Counting the bound states of a Woods–Saxon well

In the continuum in three dimensions, H = −21∇² + V(r), in MeV and fm, with V(r) = −50/(1 + e^((r − 5.5)/0.8)). For E = 0, −20 and −30, limit the number N(ℓ) of levels below E with angular momentum ℓ, and the total Σ(2ℓ + 1)N(ℓ).

Limits and their constants are rounded outwards to the digits shown (lower ones down, upper ones up), before being turned into whole counts. The tables' limits and the percentages come from the printed numbers.

In t = ln r, N(ℓ) counts the levels of −d²/dt² − q below −λ², where λ = ℓ + ½ and q = r²(E − V)/21. At E = 0, q = 50r²/(21(1 + e^(1.25r − 6.875))), which peaks at r ≈ 4.9. As q ≤ 38.83 ≤ 6.5², only ℓ ≤ 5 can count (Hardy). Each nodal interval needs its own share of ∫q₊^p dt, where q₊ = max(q, 0) (Bargmann for p = 1, otherwise Glaser–Martin–Grosse–Thirring):
∫q₊ dt ≈ 38.517, times 1/2, gives N ≤ 19.26/λ
∫q₊² dt ≈ 952.72, times 3/16, gives N ≤ 178.7/λ³
∫q₊⁴ dt ≈ 953800, times 945/8192, gives N ≤ 110100/λ⁷
∫√q₊ dt ≈ 10.199, times 2/π, gives N ≤ 6.50, as V is monotonic (Calogero–Cohn)
Solvable wells in t, with y ∝ r^b, give both limits. Morse's c + A(2y − y²) has ⌈(√A − √(λ² − c))/|b| − ½⌉ levels. Pöschl and Teller's c + Ay/(1 + y)² has ⌈(√(A + b²/4) − 2√(λ² − c))/b − ½⌉ levels. A negative count means none. Interval arithmetic proves:
(a) Aimed at ℓ = 4, y = (r/4.9)^(5/4) allows q ≥ −51.76 + 89(2y − y²), so N ≥ ⌈7.047 − 4√(λ² + 51.76)/5⌉.
(b) Aimed at ℓ = 0, y = (r/5.1)² allows q ≥ −0.05 + 32(2y − y²), so N ≥ ⌈2.328 − √(λ² + 0.05)/2⌉.
(c) Aimed at ℓ = 4, y = (r/4.7)⁶ allows q ≤ 14.28 + 108y/(1 + y)², so N ≤ ⌈1.303 − √(λ² − 14.28)/3⌉ for λ² > 14.28.
(d) Aimed at ℓ = 0, y = (r/3.8)³ allows q ≤ 0.21 + 192y/(1 + y)², so N ≤ ⌈4.146 − 2√(λ² − 0.21)/3⌉.
The table has the three integral limits that depend on λ, which are to be rounded down, and the lettered ones, which are to be rounded up. Then come the range that all the limits prove, Calogero and Cohn's included, and the true N from a validated node count.
ℓ | p=1 | p=2 | p=4 | (a) | (b) | (c) | (d) | proved | N
0 | 38.6 | 1430 | 14100000 | 1.27 | 2.05 | none | 4.02 | 3–5 | 3
1 | 12.9 | 52.95 | 6450 | 1.16 | 1.56 | none | 3.20 | 2–4 | 2
2 | 7.71 | 11.5 | 181 | 0.95 | 1.07 | none | 2.51 | 2–3 | 2
3 | 5.51 | 4.17 | 17.2 | 0.64 | 0.57 | none | 1.84 | 1–2 | 1
4 | 4.28 | 1.97 | 2.95 | 0.25 | 0.07 | 0.49 | 1.17 | 1 | 1
5 | 3.51 | 1.08 | 0.73 | −0.20 | −0.43 | −0.02 | 0.50 | 0 | 0
The total, 35, is bracketed by 3 + 6 + 10 + 7 + 9 = 35 and 5 + 12 + 15 + 14 + 9 = 55. For ℓ ≤ 5, Bargmann alone allows 213, and all the integrals 91. Numerically, as λ rises from ½, N drops at λ ≈ 1.399, 3.211 and 5.223. These have Σλ ≈ 9.833 and Σλ³ ≈ 178.33, which are 51% and 99.8% of their Lieb–Thirring limits, 19.26 and 178.7.

At E = −20, q = 10r²(5/(1 + e^(0.625(2r − 11))) − 2)/21, which peaks at r ≈ 4.3 and vanishes at 5.82. As q ≤ 18.39 ≤ 4.5², only ℓ ≤ 3 can count. The integrals are about 15.8124, 187.57, 42534 and 6.0281, so N ≤ 7.907/λ, 35.17/λ³, 4907/λ⁷ and 3.84.
(a) Aimed at ℓ = 0, y = (r/4.3)^(5/2) allows q ≥ 18(2y − y²), so N ≥ ⌈1.197 − 2λ/5⌉.
(b) Aimed at ℓ = 2, y = (r/3.9)⁶ allows q ≤ 4.56 + 72y/(1 + y)², so N ≤ ⌈1.000 − √(λ² − 4.56)/3⌉ for λ² > 4.56.
(c) Aimed at ℓ = 0, y = (r/3.7)³ allows q ≤ 0.18 + 80y/(1 + y)², so N ≤ ⌈2.524 − 2√(λ² − 0.18)/3⌉.
ℓ | p=1 | p=2 | p=4 | (a) | (b) | (c) | proved | N
0 | 15.9 | 282 | 629000 | 0.99 | none | 2.35 | 1–3 | 2
1 | 5.28 | 10.5 | 288 | 0.59 | none | 1.57 | 1–2 | 1
2 | 3.17 | 2.26 | 8.04 | 0.19 | 0.57 | 0.89 | 1 | 1
3 | 2.26 | 0.83 | 0.77 | −0.21 | 0.08 | 0.21 | 0 | 0
The total, 10, is bracketed by 1 + 3 + 5 = 9 and 3 + 6 + 5 = 14.

At E = −30, q = 10r²(5/(1 + e^(0.625(2r − 11))) − 3)/21, which peaks at r ≈ 4.0 and vanishes at 5.18. As q ≤ 10.19 ≤ 3.5², only ℓ ≤ 2 can count. The integrals are about 8.6017, 56.326, 3909.7 and 4.4260, so N ≤ 4.301/λ, 10.57/λ³, 451.1/λ⁷ and 2.82.
(a) Aimed at ℓ = 0, y = (r/3.8)^(5/2) allows q ≥ −0.03 + 9.6(2y − y²), so N ≥ ⌈0.739 − 2√(λ² + 0.03)/5⌉.
(b) Aimed at ℓ = 2, y = (r/3.8)⁴ allows q ≤ 1.39 + 35.6y/(1 + y)², so N ≤ ⌈1.074 − √(λ² − 1.39)/2⌉ for λ² > 1.39.
(c) Aimed at ℓ = 0, y = (r/3.4)³ allows q ≤ 0.11 + 44y/(1 + y)², so N ≤ ⌈1.767 − 2√(λ² − 0.11)/3⌉.
ℓ | p=1 | p=2 | p=4 | (a) | (b) | (c) | proved | N
0 | 8.61 | 84.6 | 57800 | 0.52 | none | 1.52 | 1–2 | 1
1 | 2.87 | 3.14 | 26.5 | 0.13 | 0.62 | 0.80 | 1 | 1
2 | 1.73 | 0.68 | 0.74 | −0.27 | −0.02 | 0.12 | 0 | 0
The total, 4, is bracketed by 1 + 3 = 4 and 2 + 3 = 5.